Free energy of a spin-1 Heisenberg cluster of six sites

Quantum spins a, b, c, d, e, f of size 1 have H = ΣJ S·S′ = a·c + b·c + b·e + c·d + c·f + d·e + d·f + e·f. With ħ and Boltzmann's constant 1, bound F = −T ln Z at T = 2.

Bounds are rounded outwards (lower ones down, upper ones up), and the gaps between them come from the printed numbers.

There are 3⁶ = 729 states. With X = S(S + 1) = 2, the means mₙ of Hⁿ over them are m₁ = 0, m₂ = ΣJ²XX′/3 = (8×2²)/3 = 32/3 and, with two triangles, cdf and def, m₃ = (2/3)ΣΠ(JX) − ΣJ³XX′/6 = (2/3)(2×8) − 32/6 = 16/3. Exact integer traces give the next ones as 2912/9, 10400/27, 380944/27, 1977808/81.

Adding angular momenta, c·(a + d + f) ≥ −4, b·(c + e) ≥ −3 and (d·e + d·f + e·f) ≥ −3, so H ≥ −10. Parallel spins give the ceiling 8.

Z/729 is the mean over the spectrum of φ(x) = exp(−(1/2)x), whose derivatives alternate in sign. A Gauss, Radau or Lobatto rule replaces the spectrum by a few weighted nodes with the same first K moments. It fixes none, one or both of those two ends as nodes, and the others are the roots of an orthogonal polynomial. By Hermite's remainder it overestimates Z if it has a node at −10, and otherwise underestimates it.
K = 2: Radau gives (8/83) φ(−10) + (75/83) φ(16/15) ≈ 14.305 + 0.530, so F ≥ −18.578.
   Radau gives (6/7) φ(−4/3) + (1/7) φ(8) ≈ 1.669 + 0.003, so F ≤ −14.211.
K = 3: Lobatto gives (148/3375) φ(−10) + 0.85999 φ(−5/13) + (283/2943) φ(8) ≈ 6.5082 + 1.0423 + 0.0018, so F ≥ −17.228.
   Gauss, from the roots of 6x² − 3x − 64, gives 0.5382 φ((3 − √1545)/12) + 0.4618 φ((3 + √1545)/12) ≈ 2.443 + 0.079, so F ≤ −15.033.
K = 4: Radau, from the roots of 849x² − 2172x − 7192, gives 0.018747 φ(−10) + 0.6585 φ(−1.900) + 0.32271 φ(4.458) ≈ 2.782 + 1.703 + 0.035, so F ≥ −16.201.
   Radau, from the roots of 111x² + 294x − 718, gives 0.32912 φ(−4.1918) + 0.61755 φ(1.5431) + (233/4369) φ(8) ≈ 2.677 + 0.285 + 0.001, so F ≤ −15.355.
K = 5: Lobatto, from the roots of 183x² + 146x − 1314, gives 0.0091984 φ(−10) + 0.45044 φ(−3.108) + 0.49755 φ(2.310) + 0.042814 φ(8) ≈ 1.365 + 2.131 + 0.157 + 0.001, so F ≥ −15.775.
   Gauss, from the roots of x³ − 0.8040x² − 29.93x + 3.243, gives 0.19606 φ(−5.141) + 0.64316 φ(0.1081) + 0.16078 φ(5.837) ≈ 2.563 + 0.609 + 0.009, so F ≤ −15.497.
K = 6: Radau, from the roots of x³ − 3.2236x² − 23.741x + 23.740, gives 0.005006 φ(−10) + 0.30076 φ(−4.0613) + 0.5778 φ(0.9181) + 0.1164 φ(6.367) ≈ 0.743 + 2.292 + 0.365 + 0.005, so F ≥ −15.634.
   Radau, from the roots of x³ + 3.5835x² − 18.310x − 25.138, gives 0.11314 φ(−5.9506) + 0.55308 φ(−1.1882) + 0.30145 φ(3.5553) + 0.032331 φ(8) ≈ 2.217 + 1.002 + 0.051 + 0.001, so F ≤ −15.553.

Twenty traces took 0.3 s. Gaps are relative to −T ln 729 − F, which is 2.39 at the last row's midpoint, and K = 11 is skipped.
K | F ≥ | F ≤ | gap
6 | −15.634 | −15.553 | 3.4%
7 | −15.589 | −15.568 | 0.88%
8 | −15.5780 | −15.5734 | 0.19%
9 | −15.57521 | −15.57434 | 0.036%
10 | −15.57474 | −15.57457 | 0.0071%
12 | −15.5746166 | −15.5746125 | 0.00017%
13 | −15.57461372 | −15.57461326 | 1.9×10⁻⁵%
For the lower bound at K = 6, the bond-by-bond floor −16 gives −15.840, and the floor −7.94 from a certified diagonalization gives −15.597.

The susceptibility has χT = tr M²e^(−H/T)/Z, with M = ΣSᶻ. The same rules bound that trace, on the spectrum weighted by M², and it is divided by the opposite bound on Z. The mean of M² over all states is ΣX/3 = 4, that of M²H is (2/9)ΣJXX′ = 64/9, and higher powers of H give 1568/27, 6944/27, 176576/81, 1020656/81. With K = 12:
T | F ≥ | F ≤ | χT ≥ | χT ≤
8 | −53.386 | −53.385 | 3.226 | 3.227
4 | −27.637 | −27.636 | 2.656 | 2.657
2 | −15.575 | −15.574 | 1.953 | 1.954
1 | −10.667 | −10.663 | 1.48 | 1.50
1/2 | −9.19 | −9.00 | 1.01 | 2.50